Particular solutions in a convex heptagon

The vertices are A(3, 0), B(5, 0), C(7, 2), D(5, 3), E(3, 3), F(1, 2) and G(0, 1), anticlockwise. Enclose the lowest eigenvalues of the continuum −∇² with hard walls.

Bounds are rounded outwards (lower ones down, upper ones up), and the relative error ε is rounded up.

In polar coordinates about a corner, with θ = 0 on the next side and continuous across the polygon, write [ν] = J_ν(1.27r) sin νθ. If ν is a multiple of 180°/angle, this vanishes on both adjacent sides. The sum u of the terms below solves −∇²u = 1.27²u exactly, and is fitted to be small on the walls. Every fit starts from an accurate finite-element estimate of the level.

corner | angle | terms | r, θ at (4, 1.5) | value there
A | 161.57° | 0.44[1.114] − 1.24[2.228] + 0.84[3.342] | 1.803, 56.3° | −0.1569
B | 135° | 0.84[4/3] + 1.06[8/3] − 0.19[4] | 1.803, 78.7° | 0.3169
C | 71.57° | 0.86[2.515] | 3.041, 36.0° | 0.3880
D | 153.43° | 1.1[1.173] − 0.93[2.346] − 0.3[3.519] | 1.803, 56.3° | 0.3388
E | 153.43° | −0.1[1.173] + 0.5[2.346] − 0.7[3.519] | 1.803, 97.1° | −0.1483
F | 161.57° | 1.44[1.114] + 0.37[2.228] + 0.43[3.342] | 3.041, 125.5° | 0.0260
G | 63.43° | 0.8[2.838] | 4.031, 25.6° | 0.2338

side | u at its midpoint, corner by corner | proved bound on its size along the side
AB | 0.144 + 0.041 + 0.196 − 0.412 + 0.048 = 0.017 | 0.029
BC | −0.0458 + 0.6885 − 0.3932 − 0.0646 − 0.1835 = 0.0014 | 0.027
CD | −0.033 + 0.506 − 0.218 − 0.012 − 0.235 = 0.008 | 0.022
DE | −0.466 + 0.224 + 0.132 + 0.027 + 0.097 = 0.014 | 0.036
EF | 0.690 − 0.483 − 0.117 − 0.196 + 0.117 = 0.011 | 0.037
FG | 0.4734 − 0.1651 − 0.1715 − 0.1101 − 0.0204 = 0.0063 | 0.014
GA | −0.203 − 0.248 − 0.370 + 0.008 + 0.818 = 0.005 | 0.043

On the disc of radius 1.5 about (4, 1.5), the angular mean of u is 0.998 J₀(1.27r), whose square integrates to 0.998²π×1.5²(J₀² + J₁²), with J₀ = 0.279 and J₁ = 0.581 at the rim. So ‖u‖ ≥ 1.71. Then ε = (wall maximum)√area/‖u‖ ≤ 0.043√14/1.71 ≤ 0.095, and Moler–Payne puts a level between 1.27²/(1 ± ε), in [1.47, 1.79]. It is λ₁, since finite elements prove λ₂ ≥ 3.00. Longer sums, with the wavenumber refitted, give:

terms | relative error ε | lower | upper | time
24 | 0.0091 | 1.618 | 1.648 | 0.3 s
32 | 0.0014 | 1.6312 | 1.6359 | 0.3 s
40 | 8.4×10⁻⁵ | 1.63343 | 1.63372 | 0.4 s
48 | 8.9×10⁻⁶ | 1.633561 | 1.633591 | 0.4 s

With one corner left out and all 40 terms placed at the others, ε is 0.029 without E (ν = 1.173), 0.027 without A (ν = 1.114), 0.025 without B (ν = 4/3), 0.025 without D (ν = 1.173), 0.0078 without F (ν = 1.114), 0.00038 without C (ν = 2.515) and 0.00022 without G (ν = 2.838).

Higher levels are enclosed in the same way, and numbered by finite-element bounds on their neighbours.

level | the one before ≤ | the next ≥ | ε, 48 terms | enclosure
2 | 1.64 | 4.77 | 2.3×10⁻⁵ | 3.02417 to 3.02432
3 | 3.03 | 5.12 | 0.00023 | 4.8258 to 4.8281
4 | 4.83 | 6.83 | 6.6×10⁻⁵ | 5.19123 to 5.19193